Ground-state phase diagram of the 4-state Potts model on the breathing kagome lattice

The infinite breathing kagome lattice has sites (0,0), (2,0), (0,2), repeated with periods (5,0) and (0,5), with metric R² = x² + xy + y². Each site has one of 4 colours s, and H = Σ J δ(sᵢ, sⱼ), counting each pair once, with couplings labelled by symmetry class.

class | R² | example | pairs per site
1 | 4 | (0,0) to (2,0) | 1
2 | 9 | (−3,0) to (0,0) | 1
4′ | 25 | (0,2) to (5,2) | 1

Bound the ground-state energy per site, E₀, for all real J₁, J₂ and J₄′.

With spatial averages P = ⟨δ(sᵢ, sⱼ)⟩, the energy per site is E = J₁P₁ + J₂P₂ + J₄′P₄′. An inequality that holds in every state of a small cluster can be averaged over all the cluster's symmetry images. That makes it a linear constraint on these moments in any configuration, periodic or not. Below, a, b, c, … are the values on a cluster's sites, in order, and brackets give the classes of their pairs.

On the 4-site cluster a (−5,2), b (−3,0), c (0,0), d (0,2) [ab, cd in class 1; bc in 2; da in 4′], one of a = b, b = c, c = d, d ≠ a must fail. Their failure rates obey 2(1 − P₁) + (1 − P₂) + (P₄′) ≥ 1, or L₁ = 2 − 2P₁ − P₂ + P₄′ ≥ 0.
On the 4-site cluster a (0,0), b (0,2), c (−5,2), d (−3,0) [ab, cd in 1; da in 2; bc in 4′], one of a = b, b = c, c = d, d ≠ a must fail. Their failure rates obey 2(1 − P₁) + (1 − P₄′) + (P₂) ≥ 1, or L₂ = 2 − 2P₁ + P₂ − P₄′ ≥ 0.
On a (0,2), b (2,0), c (5,0), d (0,5) [ab in 1; bc, da in 2; cd in 4′], one of a = b, b = c, c ≠ d, d = a must fail. Their failure rates obey (1 − P₁) + 2(1 − P₂) + (P₄′) ≥ 1, or L₃ = 2 − P₁ − 2P₂ + P₄′ ≥ 0.
On a (0,2), b (2,0), c (2,5), d (5,2) [ab in 1; cd in 2; bc, da in 4′], one of a = b, b = c, c ≠ d, d = a must fail. Their failure rates obey (1 − P₁) + 2(1 − P₄′) + (P₂) ≥ 1, or L₄ = 2 − P₁ + P₂ − 2P₄′ ≥ 0.
On a (0,2), b (0,5), c (5,0), d (2,0) [da in 1; ab, cd in 2; bc in 4′], one of a = b, b = c, c = d, d ≠ a must fail. Their failure rates obey 2(1 − P₂) + (1 − P₄′) + (P₁) ≥ 1, or L₅ = 2 + P₁ − 2P₂ − P₄′ ≥ 0.
On a (5,2), b (2,5), c (2,0), d (0,2) [cd in 1; ab in 2; bc, da in 4′], one of a = b, b = c, c ≠ d, d = a must fail. Their failure rates obey (1 − P₂) + 2(1 − P₄′) + (P₁) ≥ 1, or L₆ = 2 + P₁ − P₂ − 2P₄′ ≥ 0.

These, with the obvious P₁ ≥ 0, P₂ ≥ 0 and P₄′ ≥ 0, enclose a polytope with 8 vertices. As E is linear, its least value at a vertex bounds E₀ from below.

vertex | k with Lₖ = 0 | P₁ | P₂ | P₄′ | E
I | 1, 2, 3, 4, 5, 6 | 1 | 1 | 1 | J₁ + J₂ + J₄′
II | 4, 6 | 0 | 0 | 1 | J₄′
III | 1, 2 | 1 | 0 | 0 | J₁
IV | 3, 5 | 0 | 1 | 0 | J₂
V | – | 0 | 0 | 0 | 0
VI | 1, 3 | 2/3 | 2/3 | 0 | (2J₁ + 2J₂)/3
VII | 2, 4 | 2/3 | 0 | 2/3 | (2J₁ + 2J₄′)/3
VIII | 5, 6 | 0 | 2/3 | 2/3 | (2J₂ + 2J₄′)/3

Periodic structures realize these:
I: colour 1 everywhere.
II: colour 1 where x − y ≡ 0 mod 5; colour 2 for 2; otherwise colour 3 (3-site cell).
III: colour 1 where x − y ≡ 0, 2, 13 mod 15; colour 2 for 8, 10, 12; otherwise colour 3 (9-site cell).
IV: colour 1 where x − y ≡ 0 mod 3; colour 2 for 1; otherwise colour 3 (9-site cell).
V: colour 1 where x − y ≡ 0 mod 15; colour 2 for 7, 8; colour 3 for 5, 12, 13; otherwise colour 4 (9-site cell).
VI: colour 1 at (5,−3), (−3,0), (0,0), (2,0), (5,0), (0,2); otherwise colour 2, with periods (10,0), (0,10) (12-site cell).
VII: colour 1 at (5,−5), (−8,0), (0,0), (2,0), (−5,2), (0,2), (2,5), (0,10), (0,12); colour 2 at (−3,0), (10,0), (−5,5), (−3,5), (5,5), (7,5), (−5,7), (0,7), (5,7); colour 3 at (0,−8), (5,−8), (7,−5), (−13,0), (5,0), (7,0), (15,0), (5,2), (0,5); otherwise colour 4, with periods (10,10), (−10,20) (36-site cell).
VIII: colour 1 at (5,−8), (2,−5), (5,−5), (0,0), (12,0), (−5,2), (−8,5), (−5,5), (0,12); colour 2 at (0,−8), (0,−5), (−3,0), (15,0), (0,2), (5,2), (−3,5), (0,5), (7,5); colour 3 at (0,−3), (5,−3), (−8,0), (−5,0), (2,0), (5,0), (2,5), (5,7), (0,15); otherwise colour 4, with periods (10,10), (−10,20) (36-site cell).

As all 8 are realized, the bound is always exact. A realized vertex is a ground state wherever no adjacent vertex (in brackets) is lower, for example:
II: J₁ + J₂ ≥ 0 (I), J₄′ ≤ 0 (V), 2J₁ ≥ J₄′ (VII), 2J₂ ≥ J₄′ (VIII).
III: J₂ + J₄′ ≥ 0 (I), J₁ ≤ 0 (V), 2J₂ ≥ J₁ (VI), 2J₄′ ≥ J₁ (VII).
IV: J₁ + J₄′ ≥ 0 (I), J₂ ≤ 0 (V), 2J₁ ≥ J₂ (VI), 2J₄′ ≥ J₂ (VIII).
V: J₄′ ≥ 0 (II), J₁ ≥ 0 (III), J₂ ≥ 0 (IV).
VI: J₁ + J₂ + 3J₄′ ≥ 0 (I), J₁ ≥ 2J₂ (III), J₂ ≥ 2J₁ (IV).
VII: J₁ + 3J₂ + J₄′ ≥ 0 (I), J₄′ ≥ 2J₁ (II), J₁ ≥ 2J₄′ (III).
VIII: 3J₁ + J₂ + J₄′ ≥ 0 (I), J₄′ ≥ 2J₂ (II), J₂ ≥ 2J₄′ (IV).

The last table starts from the box in which each moment has its own range, and admits the Lₖ by cluster size. It counts the region's vertices and those that a structure realizes. The searches whose results were kept took 0.09 s.

inequalities | vertices | realized | relative volume
none | 8 | 5 | 1.50
up to 4 sites | 8 | 8 | 1.00